Barta's rule for spinless fermions on the complete bipartite graph of 3 + 3 sites

The bonds ⟨ij⟩ are 1–4, 1–5, 1–6, 2–4, 2–5, 2–6, 3–4, 3–5, 3–6. N fermions have H = Σ [V nᵢnⱼ − t(cᵢ†cⱼ + cⱼ†cᵢ)]. Does Barta's rule, that E₀ ≥ min Hψ/ψ for positive ψ, apply to the lowest level E₀ of the sector named? Enclose that level.
  (a) N = 3; t = 3; V = −2; even under the site swap (1 4)(2 5)(3 6) and odd under the site swap (1 4)(2 6)(3 5)
  (b) N = 3; t = 3; V = 4; even under the site swap (1 4)(2 5)(3 6) and odd under the site swap (1 4)(2 6)(3 5)
  (c) N = 3; t = 1; V = −1; even under the site swap (1 4)(2 5)(3 6) and odd under the site swap (1 4)(2 6)(3 5)

Bounds are rounded outwards (lower ones down, upper ones up). Percentages come from the rounded numbers as printed.

(a) Label each site by its occupation, and order the creation operators by site. A symmetry relabels them, and reordering gives a sign. The amplitudes (with their weights) are ψ₁ on 111000 (2), ψ₂ on 110100 (4), ψ₃ on 110010 (4), ψ₄ on 110001 (4), ψ₅ on 100011 (2), ψ₆ on 011010 (4). The weight w counts the configurations that share an amplitude, up to a sign. H is symmetric for the squared norm Σ wψ², and ⟨H⟩ = Σ wψ(Hψ)/Σ wψ². Now
  (Hψ)₁ = −6ψ₂ − 6ψ₃ − 6ψ₄ − 3ψ₅ − 6ψ₆
  (Hψ)₂ = −3ψ₁ − 4ψ₂ − 3ψ₃ + 3ψ₄
  (Hψ)₃ = −3ψ₁ − 3ψ₂ − ψ₃ + 3ψ₅ − 3ψ₆
  (Hψ)₄ = −3ψ₁ + 3ψ₂ − 7ψ₄ − 3ψ₅ + 3ψ₆
  (Hψ)₅ = −3ψ₁ + 6ψ₃ − 6ψ₄ − 4ψ₅
  (Hψ)₆ = −3ψ₁ − 3ψ₃ + 3ψ₄ − 4ψ₆
The rule needs every off-diagonal element of H to be negative or zero. Around ψ₂ → ψ₁ → ψ₄ → ψ₂ the elements are −3, −6, 3. An odd number are positive, and changing the signs of amplitudes keeps the elements' product. So they cannot all be made negative, and the rule does not apply.

For an upper bound, ψ = (0, −1, −1, 2, 2, −1) has Hψ = (0, 13, 13, −26, −26, 13) and ⟨H⟩ = (−52 − 52 − 208 − 104 − 52)/(4 + 4 + 16 + 8 + 4) = −13. Yet (3, 1, 1, 2, 2, 1) goes to (−36, −10, −10, −23, −23, −10), from which the rule would give the false E₀ ≥ −12.

Making every off-diagonal element negative can only lower E₀, as replacing ψ by |ψ| shows, and then the rule holds. That matrix maps (11, 6, 6, 9, 9, 6) to (−189, −102, −102, −159, −159, −102), so E₀ ≥ −53/3 ≥ −17.6667. Completing squares keeps the signs:
  ⟨ψ|H + 13|ψ⟩ = 4(−ψ₁ + 3ψ₂ − ψ₃ + ψ₄)² + 2(−ψ₁ + 2ψ₃ − 2ψ₄ + 3ψ₅)² + 12(−ψ₁ + ψ₃ + ψ₄ + ψ₆)² + 8ψ₁² + 24(ψ₃ − ψ₆)² ≥ 0,
so E₀ ≥ −13. The bounds meet, so E₀ = −13.

(b) Now
  (Hψ)₁ = −6ψ₂ − 6ψ₃ − 6ψ₄ − 3ψ₅ − 6ψ₆
  (Hψ)₂ = −3ψ₁ + 8ψ₂ − 3ψ₃ + 3ψ₄
  (Hψ)₃ = −3ψ₁ − 3ψ₂ + 11ψ₃ + 3ψ₅ − 3ψ₆
  (Hψ)₄ = −3ψ₁ + 3ψ₂ + 5ψ₄ − 3ψ₅ + 3ψ₆
  (Hψ)₅ = −3ψ₁ + 6ψ₃ − 6ψ₄ + 8ψ₅
  (Hψ)₆ = −3ψ₁ − 3ψ₃ + 3ψ₄ + 8ψ₆
Around ψ₂ → ψ₁ → ψ₄ → ψ₂ the elements are −3, −6, 3, so again the rule does not apply.

For an upper bound, ψ = (9, 2, 2, 2, 2, 2) has Hψ = (−54, −11, −11, −11, −11, −11) and ⟨H⟩ = (−972 − 88 − 88 − 88 − 44 − 88)/(162 + 16 + 16 + 16 + 8 + 16) = −76/13 ≤ −5.8461.

With its off-diagonal elements made negative, H maps (7, 2, 2, 3, 3, 2) to (−63, −20, −20, −27, −27, −20), so E₀ ≥ −10. Better,
  ⟨ψ|H + 6|ψ⟩ = (2/7)(−3ψ₁ + 14ψ₂ − 3ψ₃ + 3ψ₄)² + (1/7)(−3ψ₁ + 6ψ₃ − 6ψ₄ + 14ψ₅)² + (2/7)(−3ψ₁ − 3ψ₃ + 3ψ₄ + 14ψ₆)² + (3/91)(13ψ₁ − 34ψ₃ − 22ψ₄)² + (1/9191)(−327ψ₃ + 404ψ₄)² + (805/101)ψ₃² ≥ 0,
so E₀ ≥ −6.

Hence −6 ≤ E₀ ≤ −5.8461, a gap of 2.6% of the trial energy's depth below the best unsymmetrized configuration (at 0). Numerically (uncertified) E₀ ≈ −5.8489, so the lower bound has 98% of the slack.

(c) Now
  (Hψ)₁ = −2ψ₂ − 2ψ₃ − 2ψ₄ − ψ₅ − 2ψ₆
  (Hψ)₂ = −ψ₁ − 2ψ₂ − ψ₃ + ψ₄
  (Hψ)₃ = −ψ₁ − ψ₂ − ψ₃ + ψ₅ − ψ₆
  (Hψ)₄ = −ψ₁ + ψ₂ − 3ψ₄ − ψ₅ + ψ₆
  (Hψ)₅ = −ψ₁ + 2ψ₃ − 2ψ₄ − 2ψ₅
  (Hψ)₆ = −ψ₁ − ψ₃ + ψ₄ − 2ψ₆
Around ψ₂ → ψ₁ → ψ₄ → ψ₂ the elements are −1, −2, 1, so again the rule does not apply.

For an upper bound, ψ = (0, −1, −1, 2, 2, −1) has Hψ = (0, 5, 5, −10, −10, 5) and ⟨H⟩ = (−20 − 20 − 80 − 40 − 20)/(4 + 4 + 16 + 8 + 4) = −5. Yet (2, 1, 1, 1, 1, 1) goes to (−9, −4, −4, −4, −4, −4), from which the rule would give the false E₀ ≥ −9/2.

With its off-diagonal elements made negative, H maps (12, 7, 7, 11, 11, 7) to (−75, −44, −44, −70, −70, −44), so E₀ ≥ −70/11 ≥ −6.3637. Better,
  ⟨ψ|H + 5|ψ⟩ = (4/3)(−ψ₁ + 3ψ₂ − ψ₃ + ψ₄)² + (2/3)(−ψ₁ + 2ψ₃ − 2ψ₄ + 3ψ₅)² + 4(−ψ₁ + ψ₃ + ψ₄ + ψ₆)² + 4ψ₁² + 8(ψ₃ − ψ₆)² ≥ 0,
so E₀ ≥ −5. The bounds meet, so E₀ = −5.